A ladder of bounds on the lowest ¹Σg⁺, ³Σu⁺ and ¹Σu⁺ levels of He₂H³⁺ (line, R = 1.25 bohr)

Two electrons move in the continuum around fixed nuclei: He(1), H and He(2) lie on a line in that order, with spacing R, where R = 1.25. In atomic units Ĥ = h₁ + h₂ + 1/r₁₂, with h = −∇²/2 − 2/r_He(1) − 1/r_H − 2/r_He(2). Energies omit the nuclear repulsion, 2·2/1.25 + 4/2.5 = 4.8. The point group is D∞h, of whose rotations about the z axis only multiples of 45° are used to sort the states. In each of the sectors ¹Σg⁺ (totally symmetric), ³Σu⁺ (transforming like z) and ¹Σu⁺, the levels are E₀ ≤ E₁ ≤ …, with each multiplet counted once. Enclose E₀.

Bounds are rounded outwards (lower ones and ρ down, upper ones up). Percentage gaps come from the printed numbers.

The simplest bound unites the centres. With the hydrogen-like g_A = −∇²/2 − 5/r_A, h = (2/5)g_He(1) + (1/5)g_H + (2/5)g_He(2), so dropping the repulsion and filling each g's shells gives at least −25 for singlets (1s²) and −15.625 for triplets (1s 2s). The states of h below −0.65 are counted by the eigenvalues above 1 of its Birman–Schwinger kernel. Expanding that in 1950 Sturmians, with a bound on the rest, shows that eigenvalue number 28 is at most 0.969, so there are only 27: 5×σg + 4×σu + 3×πu + 2×πg + 2×δg + δu + φu. Gaussian orbitals |i⟩ approximate those, and 2×πu + 3×σg + 2×σu + πg + δg more allow for correlation. Bounds on their residuals prove h ≥ Σ eᵢ|i⟩⟨i| − 0.65(1 − P), where P projects on all 40. These are the main ones used below, with their radius about the centre of charge, their mean inverse distance from each kind of centre (which shows where they sit) and their e:

orbital | √⟨r²⟩ | ⟨1/r_He(1)⟩ | ⟨1/r_H⟩ | e
1σg | 1.22 | 1.10 | 1.14 | −3.887
1σu | 1.43 | 1.29 | 0.80 | −3.492
2σg | 1.50 | 0.92 | 1.17 | −2.205
3σg | 2.5 | 0.49 | 0.52 | −1.540
2σu | 3.0 | 0.48 | 0.42 | −1.334

¹Σg⁺ has 8·9/2 (σg⊗σg) + 6·7/2 (σu⊗σu) + 5·6/2 (πu⊗πu) + 3·4/2 (πg⊗πg) + 3·4/2 (δg⊗δg) + 1·2/2 (δu⊗δu) + 1·2/2 (φu⊗φu) = 86 configurations. ³Σu⁺ has 8·6 (σg⊗σu) + 5·3 (πu⊗πg) + 3·1 (δg⊗δu) = 66 configurations. ¹Σu⁺ has 8·6 (σg⊗σu) + 5·3 (πu⊗πg) + 3·1 (δg⊗δu) = 66 configurations. Without repulsion a configuration has its bare energy, the sum of its e. A state with an electron outside P is only known to lie above −3.887 − 0.65 = −4.537, a ceiling on every bound from these orbitals. Bazley's projection restores part of the repulsion: by Cauchy–Schwarz, 1/r₁₂ is at least the operator that is (Q r₁₂ Q)⁻¹ on a set Q of configurations and 0 elsewhere, so that replacement lowers every level.

Alone in Q, a configuration is lifted by 1/⟨r₁₂⟩, which is less than its true ⟨1/r₁₂⟩, while the others stay at their bare energies. The lowest few are:

sector | configuration | bare | ⟨r₁₂⟩ | bare + 1/⟨r₁₂⟩ | ⟨1/r₁₂⟩
¹Σg⁺ | (1σg)² | −3.887 − 3.887 = −7.774 | 1.554 | −7.13 | 0.887
¹Σg⁺ | (1σu)² | −3.492 − 3.492 = −6.984 | 1.779 | −6.42 | 0.900
¹Σg⁺ | 1σg 2σg | −3.887 − 2.205 = −6.092 | 1.648 | −5.49 | 0.951
¹Σg⁺ | 1σg 3σg | −3.887 − 1.540 = −5.427 | 2.630 | −5.05 | 0.495
³Σu⁺ | 1σg 1σu | −3.887 − 3.492 = −7.379 | 2.263 | −6.94 | 0.492
³Σu⁺ | 1σu 2σg | −3.492 − 2.205 = −5.697 | 2.146 | −5.23 | 0.590
³Σu⁺ | 1σg 2σu | −3.887 − 1.334 = −5.221 | 3.037 | −4.89 | 0.397
³Σu⁺ | 1σu 3σg | −3.492 − 1.540 = −5.032 | 2.748 | −4.67 | 0.426
¹Σu⁺ | 1σg 1σu | −3.887 − 3.492 = −7.379 | 1.109 | −6.48 | 1.22
¹Σu⁺ | 1σu 2σg | −3.492 − 2.205 = −5.697 | 1.559 | −5.06 | 0.917
¹Σu⁺ | 1σg 2σu | −3.887 − 1.334 = −5.221 | 3.016 | −4.89 | 0.450
¹Σu⁺ | 1σu 3σg | −3.492 − 1.540 = −5.032 | 2.732 | −4.67 | 0.473

With Q made of all configurations of the lowest orbitals (21 s in all), each sector's first two levels are bounded as follows:

orbitals | size of Q in ¹Σg⁺ | E₀ ≥ | E₁ ≥ | size of Q in ³Σu⁺ | E₀ ≥ | E₁ ≥ | size of Q in ¹Σu⁺ | E₀ ≥ | E₁ ≥
1 | 1 | −7.131 | −6.984 | 0 | −7.379 | −5.697 | 0 | −7.379 | −5.697
2 | 2 | −7.116 | −6.272 | 1 | −6.938 | −5.697 | 1 | −6.478 | −5.697
3 | 4 | −7.104 | −6.241 | 2 | −6.918 | −5.221 | 2 | −6.457 | −5.221
5 | 5 | −7.100 | −6.238 | 2 | −6.918 | −5.221 | 2 | −6.457 | −5.221
8 | 9 | −7.093 | −6.232 | 4 | −6.916 | −5.221 | 4 | −6.444 | −5.221
12 | 16 | −7.091 | −6.216 | 9 | −6.913 | −5.179 | 9 | −6.427 | −5.003
18 | 29 | −7.088 | −6.214 | 18 | −6.912 | −5.173 | 18 | −6.423 | −4.996
27 | 39 | −7.088 | −6.210 | 28 | −6.911 | −5.170 | 28 | −6.418 | −4.996
33 | 59 | −7.080 | −6.195 | 42 | −6.907 | −5.144 | 42 | −6.403 | −4.959
40 | 86 | −7.070 | −6.156 | 66 | −6.904 | −5.136 | 66 | −6.352 | −4.939

For a normalized ψ of K symmetrized correlated Gaussians, λ = ⟨Ĥ⟩ is an upper bound and r = (Ĥ − λ)ψ is the residual. If λ < ρ ≤ E₁, then (Ĥ − E₀)(Ĥ − ρ) ≥ 0, which gives Temple's E₀ ≥ λ − ‖r‖²/(ρ − λ). Even with half its kinetic energy, h is certified to stay above −6.3. So with T the electrons' kinetic energy and any s > 0, Ĥ + c ≥ (T + s)/2 for c = 12.6 + s/2. Dividing the product by Ĥ + c discounts the residual's short wavelengths, and gives the weighted bound E₀ ≥ λ − μ(ρ + c)/(ρ − λ) for a certified μ ≥ 2⟨r|(T + s)⁻¹|r⟩. Both norms are rounded up far enough to cover the rounding of λ.

¹Σg⁺ has ρ = −6.156, s = 2 and c = 13.6:

K | λ | ‖r‖² | μ | Temple's bound | weighted bound | seconds
4 | −6.982 | 5.60 | 0.124 | −13.77 | −8.100 | 0.08
8 | −7.037 | 3.61 | 0.0382 | −11.14 | −7.360 | 0.2
16 | −7.0512 | 2.40 | 0.00882 | −9.74 | −7.1246 | 0.4
32 | −7.05422 | 0.948 | 0.00112 | −8.11 | −7.06351 | 0.9
64 | −7.054597 | 0.397 | 9.40×10⁻⁵ | −7.497 | −7.055376 | 3.0
128 | −7.0546285 | 0.130 | 6.93×10⁻⁶ | −7.200 | −7.0546860 | 11
256 | −7.05463057 | 0.0710 | 9.34×10⁻⁷ | −7.1337 | −7.05463831 | 41

In the last row ρ − λ = 0.89863057, so the weighted bound subtracts 9.34×10⁻⁷·7.444/0.89863057 ≤ 0.00000774.

³Σu⁺ has ρ = −5.136, s = 2 and c = 13.6:

K | λ | ‖r‖² | μ | Temple's bound | weighted bound | seconds
4 | −6.860 | 5.72 | 0.0800 | −10.18 | −7.253 | 0.07
8 | −6.8908 | 3.88 | 0.0202 | −9.11 | −6.9883 | 0.2
16 | −6.8976 | 1.60 | 0.00354 | −7.806 | −6.9147 | 0.4
32 | −6.89892 | 0.590 | 0.000432 | −7.234 | −6.90100 | 0.9
64 | −6.899068 | 0.238 | 2.85×10⁻⁵ | −7.035 | −6.899205 | 3.1
128 | −6.8990778 | 0.0918 | 2.39×10⁻⁶ | −6.9512 | −6.8990893 | 11
256 | −6.89907846 | 0.0673 | 5.93×10⁻⁷ | −6.9373 | −6.89908131 | 41

In the last row ρ − λ = 1.76307846, so the weighted bound subtracts 5.93×10⁻⁷·8.464/1.76307846 ≤ 0.00000285.

¹Σu⁺ has ρ = −4.939, s = 2 and c = 13.6:

K | λ | ‖r‖² | μ | Temple's bound | weighted bound | seconds
4 | −6.239 | 4.83 | 0.102 | −9.96 | −6.919 | 0.09
8 | −6.275 | 3.51 | 0.0390 | −8.91 | −6.528 | 0.2
16 | −6.2899 | 1.95 | 0.00834 | −7.74 | −6.3434 | 0.4
32 | −6.29278 | 0.736 | 0.00116 | −6.837 | −6.30021 | 1
64 | −6.293195 | 0.400 | 0.000119 | −6.589 | −6.293957 | 3.1
128 | −6.2932360 | 0.140 | 8.78×10⁻⁶ | −6.397 | −6.2932922 | 11
256 | −6.29323871 | 0.0580 | 1.21×10⁻⁶ | −6.3361 | −6.29324645 | 42

In the last row ρ − λ = 1.35423871, so the weighted bound subtracts 1.21×10⁻⁶·8.661/1.35423871 ≤ 0.00000774.

Here are the lower bounds together. In brackets is each one's gap to the best upper bound, relative to the ionization energy (the ion's ground energy, from a separate trial function, less this level's upper bound: −3.886 + 7.054 = 3.168 for ¹Σg⁺, −3.886 + 6.899 = 3.013 for ³Σu⁺, −3.886 + 6.293 = 2.407 for ¹Σu⁺).

method | ¹Σg⁺ | ³Σu⁺ | ¹Σu⁺
united centres | −25 (566%) | −15.625 (290%) | −25 (777%)
bare | −7.774 (23%) | −7.379 (16%) | −7.379 (45%)
Bazley, one configuration | −7.131 (2.4%) | −6.938 (1.3%) | −6.478 (7.7%)
Bazley, 40 orbitals | −7.070 (0.49%) | −6.904 (0.16%) | −6.352 (2.4%)
Temple | −7.1337 (2.5%) | −6.9373 (1.3%) | −6.3361 (1.8%)
weighted | −7.05463831 (0.00024%) | −6.89908131 (0.000095%) | −6.29324645 (0.00032%)
E₀ ∈ | [−7.05463831, −7.05463057] | [−6.89908131, −6.89907846] | [−6.29324645, −6.29323871]

³Σu⁺ − ¹Σg⁺ is in [0.15554926, 0.15555985], and the first row whose bound on ³Σu⁺ proves that order is "Bazley, one configuration". ¹Σu⁺ − ¹Σg⁺ is in [0.76138412, 0.76139960], and the first row whose bound on ¹Σu⁺ proves that order is "Bazley, one configuration". Adding 4.8 for the centres puts ¹Σg⁺ above −2.255, at least 1.745 above separated ground-state He⁺ + He⁺ + H⁺ (−2 − 2 = −4). Adding 4.8 for the centres puts ³Σu⁺ above −2.100, at least 1.900 above separated ground-state He⁺ + He⁺ + H⁺. The lowest triplet is ³Σu⁺, as the same methods give ³Σg⁺ ≥ −5.490, ³Πu ≥ −5.300, ³Πg ≥ −4.950 and at least −4.656 in every other sector. The last trial functions have these means, which are not bounds (Σ runs over the electrons, and equivalent centres are averaged):

state | kinetic energy | r₁₂ | 1/r₁₂ | Σ1/r_He(1) | Σ1/r_H
¹Σg⁺ | 3.504 | 2.06 | 0.595 | 2.272 | 2.064
³Σu⁺ | 4.143 | 2.37 | 0.464 | 2.414 | 1.850
¹Σu⁺ | 3.432 | 1.35 | 0.962 | 2.168 | 2.017